Ising model on the close-packed bilayer, with J₁, J₁′, J₂, W₁, W₂ and h

The infinite close-packed bilayer consists of the integer points (x, y, z) with z = 0 or 1 and x − y ≡ z mod 3, with metric R² = x² + xy + y² + 2z². Each site has a spin σ = ±1, and H = Σ J σᵢσⱼ + Σ W σᵢσⱼσₖ − Σ h σᵢ, counting each pair once, with couplings labelled by symmetry class. W₁ acts on every image of the equilateral triangle (0,0,0), (1,1,0), (−1,2,0) (1 per site). W₂ acts on every image of the equilateral triangle (0,0,0), (1,1,0), (1,0,1) (3 per site).

class | R² | example | pairs per site
1 | 3 | (0,0,0) to (1,1,0), Δz = 0 | 3
1′ | 3 | (0,0,0) to (1,0,1), Δz = ±1 | 3/2
2 | 6 | (0,0,0) to (0,2,1) | 3/2

Bound the ground-state energy per site, E₀, for (J₁, J₁′, J₂, W₁, W₂, h) = (3, −2, −1, −1, −1, 3), (4, 3, 3, 1, −2, 29) and (5, 5, 1, −1, 1, 42).

With spatial averages M = ⟨σ⟩, C = ⟨σᵢσⱼ⟩ and T = ⟨σᵢσⱼσₖ⟩, the energy per site is E = 3J₁C₁ + (3/2)J₁′C₁′ + (3/2)J₂C₂ + W₁T₁ + 3W₂T₂ − hM. An inequality that holds in every state of a small cluster can be averaged over all the cluster's symmetry images. That makes it a linear constraint on these moments in any configuration, periodic or not. Below, a, b, c, … are the values on a cluster's sites, in order, and brackets give the classes of their pairs. Each step adds a constraint that the last optimum violates, and minimizes E again. The steps were picked from a wider search, with the final certificate known.

For (3, −2, −1, −1, −1, 3), E = −3M + 9C₁ − 3C₁′ − (3/2)C₂ − T₁ − 3T₂. Term by term, E ≥ −41/2 at the moments (M, C₁, C₁′, C₂, T₁, T₂) = (1, −1, 1, 1, 1, 1).
On the pair a (0,0,0), b (1,1,0) [in class 1], L₁ = ⟨(1−a)(1−b)⟩ = 1 − 2M + C₁ ≥ 0. It was −2 at the last optimum; now linear programming gives E ≥ −35/2 at (0, −1, 1, 1, 1, 1).
On the equilateral triangle a (0,0,0), b (1,1,0), c (−1,2,0) [all pairs in class 1], ⟨(a+b+c)²⟩ = 3 + 6C₁ ≥ 1, as the sum is odd, so L₂ = 1 + 3C₁ ≥ 0. It was −2; now E ≥ −25/2 at (1/3, −1/3, 1, 1, 1, 1).
On (0,0,0), (1,1,0), (1,0,1) [ab in class 1; ac, bc in 1′], (a+b−c)² ≥ 1 gives L₃ = 1 + C₁ − 2C₁′ ≥ 0. It was −4/3; now E ≥ −21/2 at (1/3, −1/3, 1/3, 1, 1, 1).
On (0,0,0), (1,1,0), (0,2,1) [ab in 1; bc in 1′; ac in 2], (a+b−c)² ≥ 1 gives L₄ = 1 + C₁ − C₁′ − C₂ ≥ 0. It was −2/3; now E ≥ −19/2 at (1/3, −1/3, 1/3, 1/3, 1, 1).
On (0,0,0), (1,1,0), (−1,2,0) [all pairs in class 1; abc in T₁], L₅ = ⟨(1−a)(1−b)(1−c)⟩ = 1 − 3M + 3C₁ − T₁ ≥ 0. It was −2; now E ≥ −15/2 at (1/3, −1/3, 1/3, 1/3, −1, 1).
On (0,0,0), (1,1,0), (1,0,1) [ab in 1; ac, bc in 1′; abc in T₂], L₆ = ⟨(1+a)(1+b)(1−c)⟩ = 1 + M + C₁ − 2C₁′ − T₂ ≥ 0. It was −2/3; now E ≥ −7 at (1/3, −1/3, 0, 2/3, −1, 1).
On the sites of L₆, L₇ = ⟨(1−a)(1−b)(1−c)⟩ = 1 − 3M + C₁ + 2C₁′ − T₂ ≥ 0. It was −4/3; now E ≥ −13/2 at (−1/3, −1/3, −1/3, 1, 1, 1).
On the regular tetrahedron a (2,−1,0), b (0,0,0), c (1,1,0), d (1,0,1) [ab, ac, bc in class 1; abd, acd, bcd in T₂], ⟨(1−a)(1−b)(1−c)(1−d) + (1+a)(1+b)(1+c)(1−d)⟩ = 2 − 2M + 6C₁ − 6T₂, so L₈ = 1 − M + 3C₁ − 3T₂ ≥ 0. It was −8/3; now E ≥ −9/2 at (0, −1/3, 1/3, 1/3, 0, 0).
On a (0,0,0), b (1,1,0), c (−1,2,0), d (1,0,1), e (0,2,1) [ab, ac, bc, de in 1; ad, bd, be, ce in 1′; ae, cd in 2], ⟨(a+b+c−d−e)²⟩ = 5 + 8C₁ − 8C₁′ − 4C₂ ≥ 1, so L₉ = 1 + 2C₁ − 2C₁′ − C₂ ≥ 0. It was −2/3; now E ≥ −23/6 at (−1/3, −1/3, 1/9, 1/9, 1, 1/9).
The certificate is E + 23/6 = (1/3)L₂ + (2/3)L₅ + L₈ + (3/2)L₉ + (1/3)(1 − T₁), in which no term is negative. From above, a search of periodic cells suggests σ = +1 only where x ≡ 0 mod 3 (6-site cell). Per cell 12 of 18, 4 of 9 and 4 of 9 pairs are antiparallel, which matches the optimum, so E₀ = −23/6.
Relative to the ordering energy (a uniformly random configuration’s energy minus this one’s), 23/6, the gap went 435%, 357%, 226%, 174%, 148%, 96%, 83%, 70%, 17%, 0, and dropping one constraint reopens it to 17% (L₂), 35% (L₅), 70% (L₈) or 17% (L₉). For general couplings the multipliers are (3J₁ + J₁′ + J₂ + 2W₂ − h)/3 on L₂, (2J₂ + W₂ + h − J₁′)/3 on L₅, (6J₂ − 3J₁′)/4 on L₆, (J₁′ − 2J₂ − 4W₂)/4 on L₈, −3J₂/2 on L₉ and (J₁′ − 2J₂ − 3W₁ − W₂ − h)/3 on (1 − T₁). Varying h alone, the proof holds for 1 ≤ h ≤ 4. Above 4 the structure is beaten by σ = +1 everywhere, with moments (1, 1, 1, 1, 1, 1).

For (4, 3, 3, 1, −2, 29), E = −29M + 12C₁ + (9/2)C₁′ + (9/2)C₂ + T₁ − 6T₂. With L₁ to L₉, E ≥ −24 at (1, 1, 1, −1, −1, 1).
On (0,0,0), (0,2,1) [in class 2], L₁₀ = ⟨(1−a)(1−b)⟩ = 1 − 2M + C₂ ≥ 0. It was −2; now E ≥ −15 at (1, 1, 1, 1, −1, 1).
On (0,0,0), (1,1,0), (−1,2,0), add these lines, whose means follow the arrows:
  −(a + b + c) → −3M
  −(ab + ac + bc) → −3C₁
  3abc → 3T₁
Over 2³ states the least sum is −3, so L₁₁ = 1 − M − C₁ + T₁ ≥ 0. It was −2, but (1/3, −1/3, 1/9, −1/3, −1, −1/9) still reaches −15.
On the regular octahedron a (0,0,0), b (1,1,0), c (−1,2,0), d (1,0,1), e (−1,1,1), f (0,2,1) [ab, ac, bc, de, df, ef in 1; ad, ae, bd, bf, ce, cf in 1′; af, be, cd in 2], ⟨(a+b+c+d+e+f−3)²⟩ = 15 − 36M + 12C₁ + 12C₁′ + 6C₂ ≥ 1, so L₁₂ = 7 − 18M + 6C₁ + 6C₁′ + 3C₂ ≥ 0. It was −4/3; now E ≥ −29/2 at (1/2, 0, 1/3, 0, −1/2, 1/6).
The certificate is E + 29/2 = (19/4)L₁ + (9/8)L₇ + (13/8)L₈ + (27/8)L₁₀ + L₁₁ + (3/8)L₁₂. Take σ = −1 only at (0,0,0), (2,1,1), with periods (2,2,0), (−2,4,0) (8-site cell). Per cell 12 of 24, 4 of 12 and 6 of 12 pairs are antiparallel, which matches the optimum, so E₀ = −29/2.
Relative to the ordering energy, 29/2, the gap went 66%, 3.4%, 3.4%, 0, and dropping one constraint reopens it to 10% (L₇), 15% (L₈), 31% (L₁₀), 3.4% (L₁₁) or 3.4% (L₁₂). Dropping just L₁ costs nothing. The simpler choice of σ = +1 everywhere has moments (1, 1, 1, 1, 1, 1), so the certificate's nonzero term is L₁₂ = 4, and it lies (3/8)·4 = 3/2 above the lower bound.

For (5, 5, 1, −1, 1, 42), E = −42M + 15C₁ + (15/2)C₁′ + (3/2)C₂ − T₁ + 3T₂. With L₁ to L₁₂, E ≥ −27 at (1, 1, 1/3, 1, 1, −1).
On (0,0,0), (1,0,1) [in class 1′], L₁₃ = ⟨(1−a)(1−b)⟩ = 1 − 2M + C₁′ ≥ 0. It was −2/3; now E ≥ −23 at (2/3, 1/3, 1/3, 1/3, 0, −1).
On (0,0,0), (1,1,0), (1,0,1) [ab in class 1; abc in T₂], ⟨(1−a)(1+b)(1−c) + (1+a)(1−b)(1−c)⟩ = 2 − 2M − 2C₁ + 2T₂, so L₁₄ = 1 − M − C₁ + T₂ ≥ 0. It was −1; now E ≥ −22 at (1/3, −1/3, −1/3, 1, −1, −1).
On the regular tetrahedron a (2,−1,0), b (0,0,0), c (1,1,0), d (1,0,1) [ab, ac, bc in 1; ad, bd, cd in 1′], ⟨(a+b+c+d−1)²⟩ = 5 − 8M + 6C₁ + 6C₁′ ≥ 1, so L₁₅ = 2 − 4M + 3C₁ + 3C₁′ ≥ 0. It was −4/3; now E ≥ −21 at (1/2, 0, 0, 2/3, −1/2, −1/2).
The certificate is E + 21 = (47/8)L₅ + (39/8)L₁₁ + (1/2)L₁₂ + (9/4)L₁₃ + 3L₁₄ + (3/4)L₁₅. Take σ = −1 only where y + 2z ≡ 0 mod 4 (8-site cell). Per cell 12 of 24, 6 of 12 and 2 of 12 pairs are antiparallel, which matches the optimum, so E₀ = −21.
Relative to the ordering energy, 21, the gap went 29%, 9.5%, 4.8%, 0, and dropping one constraint reopens it to 7.1% (L₅), 4.8% (L₁₂), 9.5% (L₁₄) or 4.8% (L₁₅). Dropping just L₁₁ or L₁₃ costs nothing. As T₁ = −1/2 − (1/16)L₅ + (15/16)L₁₁ − (9/8)L₁₃ + (3/8)L₁₅, any configuration within ε of E₀ has −1/2 − (1/2)ε ≤ T₁ ≤ −1/2 + (1/2)ε.

The searches whose results were kept took 0.9 s.